Casimir inequalities for the spin-1 Heisenberg checkerboard ladder

Each cell n ∈ ℤ has spins aₙ, bₙ, cₙ and dₙ of length 1 (ħ = 1), and

H = Σₙ [aₙ·cₙ + bₙ·dₙ + cₙ·aₙ₊₁ + dₙ·bₙ₊₁ + aₙ·bₙ + cₙ·dₙ − 2 (aₙ·dₙ + bₙ·cₙ)].

Bound the ground-state energy per cell, e, in exact rationals by adding angular momenta.

Bounds and percentage ranges are rounded outwards (lower ends down, upper ends up). The gap and percentages come from the printed bounds.

Averaged over n, let x = ⟨aₙ·cₙ + bₙ·dₙ⟩/2, y = ⟨cₙ·aₙ₊₁ + dₙ·bₙ₊₁⟩/2, z = ⟨aₙ·bₙ + cₙ·dₙ⟩/2 and u = ⟨aₙ·dₙ + bₙ·cₙ⟩/2, so that e = 2x + 2y + 2z − 4u. A block here is two groups of spins, with one coupling inside each and one between them. The pairs in a group of total length A add up to [A(A + 1) − Σs(s + 1)]/2, and groups of lengths A ≥ B have a scalar product in [−B(A + 1), AB]. A block's lowest level, averaged over its images under the lattice's symmetries, is a linear inequality on the means, and a linear program combines these.

Single bonds give x ≥ −2, y ≥ −2, z ≥ −2 and u ≤ 1, so e ≥ −4 − 4 − 4 − 4 = −16.

Blocks of three spins:
- c₁·(a₁ + a₂) ≥ −1×(2 + 1), so x + y ≥ −3 (the last optimum had −4).
- a₁·(b₁ + c₁) ≥ −1×(2 + 1), so x + z ≥ −3 (was −4).
- c₁·(d₁ + a₂) ≥ −1×(2 + 1), so y + z ≥ −3 (was −4).
Then e = (x + y) + (x + z) + (y + z) − 4u ≥ −3 − 3 − 3 − 4 = −13. An optimal point is x = −3/2, y = −3/2, z = −3/2, u = 1.

Blocks of four spins:
- c₁·(a₁ + d₁ + a₂) ≥ −1×(3 + 1), so x + y + z ≥ −4 (was −9/2).
Then e = 2(x + y + z) − 4u ≥ −8 − 4 = −12. An optimal point is x = −1, y = −1, z = −2, u = 1. Such blocks of five or six gain nothing in x, y, z and u alone.

All two-group blocks of up to six among seven consecutive spins (ordered a₁, b₁, c₁, d₁, a₂, …), with 11 unknowns, stay at −12.

From above, take products of blocks in which two groups at full length are coupled to their least total spin. The projection theorem gives the moments, and a bond between blocks has their product. Periods of 1 and 2 cells were searched.
- Single spins, repeated every cell: point a₁, d₁ up and b₁, c₁ down. Then x = −1, y = −1, z = −1 and u = 1, so e ≤ −10.
- Pairs: nothing lower was found.
- Up to four spins: nothing lower was found.

Numerically, weighted clusters of 8 spins certify e ≥ −11.689 (0.09 s for the best cluster tried), and a matrix-product state of bond dimension 32 certifies e ≤ −11.334 (1 s). The gap between the rational bounds −12 and −10 is 2.00, about 18% of |e| ≈ 11.334. By the numerical bounds, the rational lower bound's own error is 15 to 34% of that gap.

The matrix-product state has x = −1.3106, y = −1.0722, z = −1.3273 and u = 0.9786 (uncertified). Its excess over −12, which includes its own error, is the sum of each inequality's slack times its multiplier:

inequality | slack | multiplier | product
x + y + z ≥ −4 | 0.2899 | 2 | 0.5798
u ≤ 1 | 0.0214 | 4 | 0.0856

These products, from the rounded means, add up to 0.6654.